Confining the equilibrium size of ²Σu⁺ in three electrons on charges 1, 3/2 and 1 (line)

Three electrons move in the continuum around fixed point charges: X(1), X(2) and X(3) lie on a line in that order, with spacing R. In atomic units Ĥ = h₁ + h₂ + h₃ + 1/r₁₂ + 1/r₁₃ + 1/r₂₃ + C/R, with h = −∇²/2 − 1/r_X(1) − (3/2)/r_X(2) − 1/r_X(3). Here C/R is the centres' exact repulsion, so C is 2·(3/2)/1 + 1/2 = 3.5. The point group is D∞h, of whose rotations about the z axis only multiples of 45° are used to sort the states. E(R) is the lowest level in ²Σu⁺ (transforming like z). Where is its minimum, with the shape held fixed?

Bounds are rounded outwards (lower ones down, upper ones up), and each chord's constant term comes from its rounded slope. Gaps and percentages come from the printed numbers, and the gaps are rounded up.

At each size, h is replaced by certified lower bounds on its levels, and 1/r₁₂ by the smaller (Q r₁₂ Q)⁻¹ on a set Q of orbital pairs. That is Bazley's lower bound on E, and it also gives a ρ below the next level. A normalized ψ of K correlated Gaussians gives the upper bound λ, with residual r = (Ĥ − λ)ψ. For a shift c that makes Ĥ + c positive, (Ĥ − E)(Ĥ − ρ)/(Ĥ + c) ≥ 0. This weighted form of Temple's inequality puts E within the gap μ(ρ + c)/(ρ − λ) of λ, for a certified μ ≥ ⟨r|(Ĥ + c)⁻¹|r⟩, rounded up far enough to cover the rounding of λ. An uncertified scan with a small basis locates the well and guides the choice of sizes. At R = 1.75, where ρ = −2.088 and c = 9.8:

K | λ | weighted gap
16 | −2.332 | 0.0245·7.712/0.244 ≤ 0.775
32 | −2.341 | 0.00822·7.712/0.253 ≤ 0.251
64 | −2.3447 | 0.00227·7.712/0.2567 ≤ 0.0682
128 | −2.3455 | 0.000504·7.712/0.2575 ≤ 0.0151
256 | −2.34573 | 0.000107·7.712/0.25773 ≤ 0.00321

The well's lowest upper bound is U = −2.34573, at R = 1.75. Other sizes, each with its own c, can do with fewer Gaussians where they lie well above that:

R | Bazley | ρ | K | λ | weighted gap | best lower bound L | seconds
0.4 | 0.9613 | 1.000 | 16 | 1.056 | no bound | 0.9613 | 16
0.95 | −2.0463 | −1.810 | 128 | −1.9872 | 0.000466·10.506/0.1772 ≤ 0.0277 | −2.0149 | 72
1.42 | −2.3591 | −2.068 | 256 | −2.31353 | 0.000104·7.868/0.24553 ≤ 0.00334 | −2.31687 | 240
1.6 | −2.3816 | −2.086 | 256 | −2.34018 | 0.000109·7.827/0.25418 ≤ 0.00336 | −2.34354 | 260
1.75 | −2.3855 | −2.088 | 256 | −2.34573 | 0.000107·7.712/0.25773 ≤ 0.00321 | −2.34894 | 230
1.95 | −2.3746 | −2.082 | 256 | −2.33954 | 0.000109·7.624/0.25754 ≤ 0.00323 | −2.34277 | 230
2.2 | −2.3545 | −2.045 | 256 | −2.32044 | 0.000107·7.565/0.27544 ≤ 0.00294 | −2.32338 | 240
2.9 | −2.2871 | −2.003 | 256 | −2.25195 | 0.000102·7.691/0.24895 ≤ 0.00316 | −2.25511 | 230
4.5 | −2.1697 | −2.081 | 32 | −2.147 | 0.00643·8.042/0.066 ≤ 0.784 | −2.1697 | 17
7.5 | −2.1269 | −2.078 | 16 | −2.1210 | 0.00857·8.356/0.0430 ≤ 1.6654 | −2.1269 | 24

Scaling lengths by R turns R²Ĥ into a kinetic energy plus R times a fixed potential, so R²E is concave and lies above its chords. Between sizes a and b, R²(E − U) is therefore at least its own chord less |U|(R − a)(b − R). Give each size with L > U the reach w = R√((L − U)/|U|), rounded down. By Cauchy–Schwarz, E stays above U between two sizes whose reaches add up to more than the step between them:

R | L − U | w | w + next w, against the step
0.4 | 3.30703 | 0.474 | 0.83 > 0.55
0.95 | 0.33083 | 0.356 | 0.513 > 0.47
1.42 | 0.02886 | 0.157 | 0.2058 > 0.18
1.6 | 0.00219 | 0.0488 | —
1.75 | −0.00321 | no reach | —
1.95 | 0.00296 | 0.0692 | 0.2832 > 0.25
2.2 | 0.02235 | 0.214 | 0.783 > 0.7
2.9 | 0.09062 | 0.569 | 1.799 > 1.6
4.5 | 0.17603 | 1.23 | 3.52 > 3
7.5 | 0.21883 | 2.29 | —

For small R, uniting the centres and dropping the electrons' repulsion (1s² 2s, charge 7/2) gives E ≥ −13.78125 + 3.5/R, which is at least −2.12 up to R = 0.3. Its reach there is 0.093, and 0.567 > 0.1 joins it to R = 0.4. Over R ≤ 7.5, then, E is lowest between R = 1.6 and 1.95 (±9.9%), which proves a local minimum. The chords there, rounded down to R²E ≥ 6.73831 − 7.96111R and 7.81048 − 8.57378R, keep E above −2.3515 and −2.3530, so that minimum is in [−2.3530, −2.34573]. Reaching R = 7.5 from there costs at least 0.21883. The minimum is between 0.22073 and 0.2280 below separated centres with one 1s electron on a charge 3/2, one 1s electron on a charge 1 and one 1s electron on another charge 1 (−9/8 − 1/2 − 1/2 = −2.125), a depth known to ±1.6%. Other ways of breaking up, or of changing shape, may lie lower. Bazley's bounds alone first exceed U at R = 0.95 and 2.9, going outwards.